An SU(N) antiferromagnet on a graph of eight sites and twelve bonds

Each site has one of N colours A, B, …, and Pᵢⱼ swaps two sites. Enclose the lowest eigenvalue E₀ of
  (a) H = P₁₂ + 2P₁₃ + 2P₁₄ + 2P₂₅ + 2P₂₆ + 2P₃₄ + 2P₃₇ + 2P₄₇ + 2P₅₆ + 2P₅₈ + 2P₆₈ + P₇₈, with N = 3
  (b) H = 2P₁₂ + 2P₁₃ + 2P₁₄ + 4P₂₅ + 4P₂₆ + 3P₃₄ + 4P₃₇ + 4P₄₇ + 3P₅₆ + 2P₅₈ + 2P₆₈ + 2P₇₈, with N = 4
  (c) H = 4P₁₂ + P₁₃ + P₁₄ + P₂₅ + P₂₆ + 3P₃₄ + P₃₇ + P₄₇ + 3P₅₆ + P₅₈ + P₆₈ + 4P₇₈, with N = 3
  (d) H = P₁₂ + P₁₃ + P₁₄ + P₂₅ + P₂₆ + P₃₄ + P₃₇ + P₄₇ + P₅₆ + P₅₈ + P₆₈ + P₇₈, with N = 3

Bounds are rounded outwards (lower ones down, upper ones up). Percentages come from the rounded numbers as printed.

(a) Each swap is ±1, so E₀ ≥ −22. A group of sites is classified by Young diagrams of at most N rows, written by their row lengths. The sum of the swaps of a new site with the group equals the content of the new box, its column minus its row (Jucys and Murphy). Too few colours forbid the lowest contents. The swaps of two new sites with a group add up to their two contents minus their own swap, which must be 1 if their boxes share a row and −1 if they share a column. Split H into the left sides of
  P₁₂ + P₁₃ + P₁₄ ≥ −2: site 1's box has content at least 1 − N = −2
  P₂₅ + P₂₆ + P₅₈ + P₆₈ ≥ −2: adding 2 and 8 to {5, 6} gives at least 1 − 2 − 1 from (1, 1), −1 + 0 − 1 from (2)
  P₁₃ + P₃₄ + P₃₇ ≥ −2: site 3's box has content at least −2
  P₁₄ + P₃₄ + P₄₇ ≥ −2: site 4's box has content at least −2
  P₂₅ + P₅₆ + P₅₈ ≥ −2: site 5's box has content at least −2
  P₂₆ + P₅₆ + P₆₈ ≥ −2: site 6's box has content at least −2
  P₃₇ + P₄₇ + P₇₈ ≥ −2: site 7's box has content at least −2
The shared terms add up: 1 + 1 = 2 for P₁₃, P₁₄, P₂₅, P₂₆, P₅₈, P₆₈, P₃₄, P₃₇, P₄₇, P₅₆. So E₀ ≥ −14.

For an upper bound, take the antisymmetric states of colours AB on sites 1 and 2; ABC on sites 3, 4 and 7; ABC on sites 5, 6 and 8. A swap is −1 within a group, and between groups its mean is the chance that the two colours agree. So ⟨H⟩ = −1 + 2·(1/3) + 2·(1/3) + 2·(1/3) + 2·(1/3) + 2·(−1) + 2·(−1) + 2·(−1) + 2·(−1) + 2·(−1) + 2·(−1) + 1/3 = −10.

Hence −14 ≤ E₀ ≤ −10, a gap of 23% of the trial energy's depth below the spectrum's mean (at 22/3). Numerically (uncertified) E₀ ≈ −12.5002, so the upper bound has 63% of the slack.

(b) Each swap is ±1, so E₀ ≥ −34. Split H into the left sides of
  2(P₁₃ + P₁₄ + P₃₇ + P₄₇) ≥ −8: adding 1 and 7 to {3, 4} gives at least −2 − 3 + 1 from (1, 1), −1 + 0 − 1 from (2)
  2(P₂₅ + P₂₆ + P₅₈ + P₆₈) ≥ −8: adding 2 and 8 to {5, 6} gives at least −2 − 3 + 1 from (1, 1), −1 + 0 − 1 from (2)
  2P₁₂ + 2P₂₅ + 2P₂₆ + 3P₃₄ + 2P₃₇ + 2P₄₇ + 3P₅₆ + 2P₇₈ ≥ −18
Here 2 + 2 = 4 for P₂₅, P₂₆, P₃₇, P₄₇. So E₀ ≥ −34.

For an upper bound, take the antisymmetric states of colours ABCD on sites 1, 3, 4 and 7; ABCD on sites 2, 5, 6 and 8. So ⟨H⟩ = 2·(1/4) + 2·(−1) + 2·(−1) + 4·(−1) + 4·(−1) + 3·(−1) + 4·(−1) + 4·(−1) + 3·(−1) + 2·(−1) + 2·(−1) + 2·(1/4) = −29.

Hence −34 ≤ E₀ ≤ −29, a gap of 13% of the trial energy's depth below the spectrum's mean (at 17/2).

(c) Each swap is ±1, so E₀ ≥ −22. Split H into the left sides of
  P₁₂ + P₁₃ + P₁₄ ≥ −2: site 1's box has content at least −2
  P₂₅ + P₅₆ + P₅₈ ≥ −2: site 5's box has content at least −2
  P₂₆ + P₅₆ + P₆₈ ≥ −2: site 6's box has content at least −2
  P₃₇ + P₄₇ + P₇₈ ≥ −2: site 7's box has content at least −2
  3P₁₂ + 3P₃₄ + P₅₆ + 3P₇₈ ≥ −10
Here 3 + 1 = 4 for P₁₂, P₇₈; 1 + 1 + 1 = 3 for P₅₆. So E₀ ≥ −18.

For an upper bound, take the antisymmetric states of colours AB on sites 1 and 2; AC on sites 3 and 4; BC on sites 5 and 6; AB on sites 7 and 8. So ⟨H⟩ = 4·(−1) + 1/4 + 1/4 + 1/4 + 1/4 + 3·(−1) + 1/4 + 1/4 + 3·(−1) + 1/4 + 1/4 + 4·(−1) = −12.

Hence −18 ≤ E₀ ≤ −12, a gap of 31% of the trial energy's depth below the spectrum's mean (at 22/3). Numerically E₀ ≈ −14.5544, so the lower bound has 57% of the slack.

(d) Each swap is ±1, so E₀ ≥ −12. Split H into the left sides of
  (1/2)(P₁₂ + P₁₃ + P₁₄) ≥ −1: site 1's box has content at least −2
  (1/2)(P₁₂ + P₂₅ + P₂₆) ≥ −1: site 2's box has content at least −2
  (1/2)(P₁₃ + P₃₄ + P₃₇) ≥ −1: site 3's box has content at least −2
  (1/2)(P₁₄ + P₃₄ + P₄₇) ≥ −1: site 4's box has content at least −2
  (1/2)(P₂₅ + P₅₆ + P₅₈) ≥ −1: site 5's box has content at least −2
  (1/2)(P₂₆ + P₅₆ + P₆₈) ≥ −1: site 6's box has content at least −2
  (1/2)(P₃₇ + P₄₇ + P₇₈) ≥ −1: site 7's box has content at least −2
  (1/2)(P₅₈ + P₆₈ + P₇₈) ≥ −1: site 8's box has content at least −2
Here 1/2 + 1/2 = 1 for P₁₂, P₁₃, P₁₄, P₂₅, P₂₆, P₃₄, P₃₇, P₄₇, P₅₆, P₅₈, P₆₈, P₇₈. So E₀ ≥ −8.

For an upper bound, take the antisymmetric states of colours ABC on sites 1, 3 and 4; ABC on sites 2, 5 and 6; AB on sites 7 and 8. So ⟨H⟩ = 1/3 − 1 − 1 − 1 − 1 − 1 + 1/3 + 1/3 − 1 + 1/3 + 1/3 − 1 = −16/3 ≤ −5.3333.

Hence −8 ≤ E₀ ≤ −5.3333, a gap of 29% of the trial energy's depth below the spectrum's mean (at 4). Numerically E₀ ≈ −6.6152, so the lower bound has 52% of the slack.